The order of the low levels of He₂H₃⁵⁺ (trigonal bipyramid, R = 2.5 bohr)

Two electrons move in the continuum around fixed nuclei: He(1) and He(2) are the poles of a trigonal bipyramid with every edge R, and H(1), H(2) and H(3) go round its equator, where R = 2.5. In atomic units Ĥ = h₁ + h₂ + 1/r₁₂, with h = −∇²/2 − 2/r_He(1) − 2/r_He(2) − 1/r_H(1) − 1/r_H(2) − 1/r_H(3). Energies omit the nuclear repulsion, 3·1/2.5 + 6·2/2.5 + 4/4.082 ≈ 6.980. The point group is D3h, with He(1) at (0, 0, 2.04) and H(1) at (1.44, 0, 0) and the others placed by symmetry. Levels are numbered 1¹A₁′, 2¹A₁′, … in each sector. How much of their order can be proved?

Bounds are rounded outwards (lower ones down, upper ones up). Gaps come from the printed numbers.

The states of h below −1.12 are counted by the eigenvalues above 1 of its Birman–Schwinger kernel. Expanding that in 1925 Sturmians, with a bound on the rest, shows that eigenvalue number 29 is at most 0.981, so there are only 28: 7×a₁′ + 4×a₂″ + 5×e′ + 3×e″ + a₂′. Gaussian orbitals |i⟩ approximate those, and 2×a₂″ + 2×e′ + e″ + 3×a₁′ more allow for correlation. Bounds on their residuals prove h ≥ Σ eᵢ|i⟩⟨i| − 1.12(1 − P), where P projects on all 39. These are the main ones used below, with their radius about the centre of charge, their mean inverse distance from each kind of centre (which shows where they sit) and their e:

orbital | √⟨r²⟩ | ⟨1/r_He(1)⟩ | ⟨1/r_H(1)⟩ | e
1a₁′ | 1.99 | 1.01 | 0.46 | −3.777
1a₂″ | 2.11 | 1.12 | 0.42 | −3.711
2a₁′ | 1.69 | 0.62 | 0.65 | −3.033
1e′ | 1.86 | 0.41 | 0.68 | −2.653
1e″ | 2.5 | 0.46 | 0.41 | −2.007
2a₂″ | 2.1 | 0.60 | 0.48 | −1.986
3a₁′ | 2.7 | 0.38 | 0.44 | −1.931

Without repulsion a configuration has its bare energy, the sum of its e. A state with an electron outside P is only known to lie above −3.777 − 1.12 = −4.897, a ceiling on every bound from these orbitals. Bazley's projection restores part of the repulsion: by Cauchy–Schwarz, 1/r₁₂ is at least the operator that is (Q r₁₂ Q)⁻¹ on a set Q of configurations and 0 elsewhere, so that replacement lowers every level. Here Q holds all 1521 products, and the true Ĥ in the same space gives upper bounds (46 s). Each gap is relative to the level's distance below the one-electron ion at −3.776.

level | leading configuration (uncertified) | its bare energy | lower | upper | gap
1¹A₁′ | (1a₁′)² 59% | −3.777 − 3.777 = −7.554 | −7.219 | −7.215 | 0.12%
1³A₂″ | 1a₁′ 1a₂″ 99% | −3.777 − 3.711 = −7.488 | −7.213 | −7.209 | 0.12%
1¹A₂″ | 1a₁′ 1a₂″ 70% | −3.777 − 3.711 = −7.488 | −6.628 | −6.588 | 1.4%
2¹A₁′ | (1a₂″)² 37% | −3.711 − 3.711 = −7.422 | −6.622 | −6.583 | 1.4%
1³A₁′ | 1a₁′ 2a₁′ 98% | −3.777 − 3.033 = −6.810 | −6.384 | −6.377 | 0.27%
2³A₂″ | 1a₂″ 2a₁′ 98% | −3.711 − 3.033 = −6.744 | −6.329 | −6.322 | 0.27%
3¹A₁′ | 1a₁′ 2a₁′ 63% | −3.777 − 3.033 = −6.810 | −6.158 | −6.084 | 3.2%
2¹A₂″ | 1a₂″ 2a₁′ 65% | −3.711 − 3.033 = −6.744 | −6.118 | −6.047 | 3.1%
1³E′ | 1a₁′ 1e′ 98% | −3.777 − 2.653 = −6.430 | −6.035 | −6.025 | 0.44%
1¹E′ | 1a₁′ 1e′ 95% | −3.777 − 2.653 = −6.430 | −6.004 | −5.989 | 0.68%
1³E″ | 1a₂″ 1e′ 98% | −3.711 − 2.653 = −6.364 | −5.972 | −5.964 | 0.37%
1¹E″ | 1a₂″ 1e′ 96% | −3.711 − 2.653 = −6.364 | −5.970 | −5.960 | 0.46%
4¹A₁′ | (2a₁′)² 88% | −3.033 − 3.033 = −6.066 | −5.545 | −5.526 | 1.1%
2³E″ | 1a₁′ 1e″ 86% | −3.777 − 2.007 = −5.784 | −5.415 | −5.405 | 0.61%
2¹E″ | 1a₁′ 1e″ 76% | −3.777 − 2.007 = −5.784 | −5.395 | −5.380 | 0.94%
2³A₁′ | 1a₁′ 3a₁′ 88% | −3.777 − 1.931 = −5.708 | −5.382 | −5.376 | 0.38%
2³E′ | 1a₂″ 1e″ 69% | −3.711 − 2.007 = −5.718 | −5.379 | −5.370 | 0.56%
2¹E′ | 1a₂″ 1e″ 56% | −3.711 − 2.007 = −5.718 | −5.364 | −5.353 | 0.70%
5¹A₁′ | 1a₁′ 3a₁′ 82% | −3.777 − 1.931 = −5.708 | −5.363 | −5.353 | 0.63%
3³A₂″ | 1a₂″ 3a₁′ 51% | −3.711 − 1.931 = −5.642 | −5.339 | −5.329 | 0.64%
3¹A₂″ | 1a₂″ 3a₁′ 73% | −3.711 − 1.931 = −5.642 | −5.338 | −5.332 | 0.39%
4³A₂″ | 1a₁′ 2a₂″ 58% | −3.777 − 1.986 = −5.763 | −5.326 | −5.315 | 0.71%

The same calculation puts every other level at −5.284 or above, so exactly 8·1 + 4·2 + 6·3 + 4·6 = 58 states lie lower, counting each level's spin and spatial degeneracy. The proved order is 1¹A₁′ < 1³A₂″ < {1¹A₂″, 2¹A₁′} < 1³A₁′ < 2³A₂″ < {3¹A₁′, 2¹A₂″} < 1³E′ < 1¹E′ < {1³E″, 1¹E″} < 4¹A₁′ < 2³E″ < {2¹E″, 2³A₁′, 2³E′} < {2¹E′, 5¹A₁′} < {3³A₂″, 3¹A₂″} < 4³A₂″, with chains of overlapping enclosures in braces. Within braces, 2¹E″ lies below 2³E′. Repulsion puts 3¹A₂″ below 4³A₂″, although 1a₂″ 3a₁′ starts 0.121 above 1a₁′ 2a₂″.

Separate Temple–Lehmann bounds with correlated Gaussians narrow 1¹A₁′ to [−7.216474, −7.215838], 1³A₂″ to [−7.210187, −7.210019] and 1¹A₂″ to [−6.59536, −6.59272].

Where one configuration makes up at least half of both a triplet and a singlet of the same symmetry, the best of these enclosures test Hund's rule. The means are those of the pure configuration in each spin:

configuration | levels | ⟨r₁₂⟩ | ⟨1/r₁₂⟩ | singlet − triplet | lower level
1a₁′ 1a₂″ | 1³A₂″, 1¹A₂″ | 3.77, 1.23 | 0.282, 1.14 | [0.614659, 0.617467] | triplet
1a₁′ 2a₁′ | 1³A₁′, 3¹A₁′ | 2.50, 2.31 | 0.446, 0.646 | [0.219, 0.300] | triplet
1a₂″ 2a₁′ | 2³A₂″, 2¹A₂″ | 2.72, 2.28 | 0.431, 0.623 | [0.204, 0.282] | triplet
1a₁′ 1e′ | 1³E′, 1¹E′ | 2.67, 2.50 | 0.419, 0.482 | [0.021, 0.046] | triplet
1a₂″ 1e′ | 1³E″, 1¹E″ | 2.69, 2.67 | 0.415, 0.433 | [−0.006, 0.012] | undecided
1a₁′ 1e″ | 2³E″, 2¹E″ | 2.95, 2.89 | 0.421, 0.486 | [0.010, 0.035] | triplet
1a₁′ 3a₁′ | 2³A₁′, 5¹A₁′ | 3.17, 3.12 | 0.371, 0.419 | [0.013, 0.029] | triplet
1a₂″ 1e″ | 2³E′, 2¹E′ | 3.06, 2.90 | 0.418, 0.490 | [0.006, 0.026] | triplet
1a₂″ 3a₁′ | 3³A₂″, 3¹A₂″ | 3.23, 3.20 | 0.370, 0.394 | [−0.009, 0.007] | undecided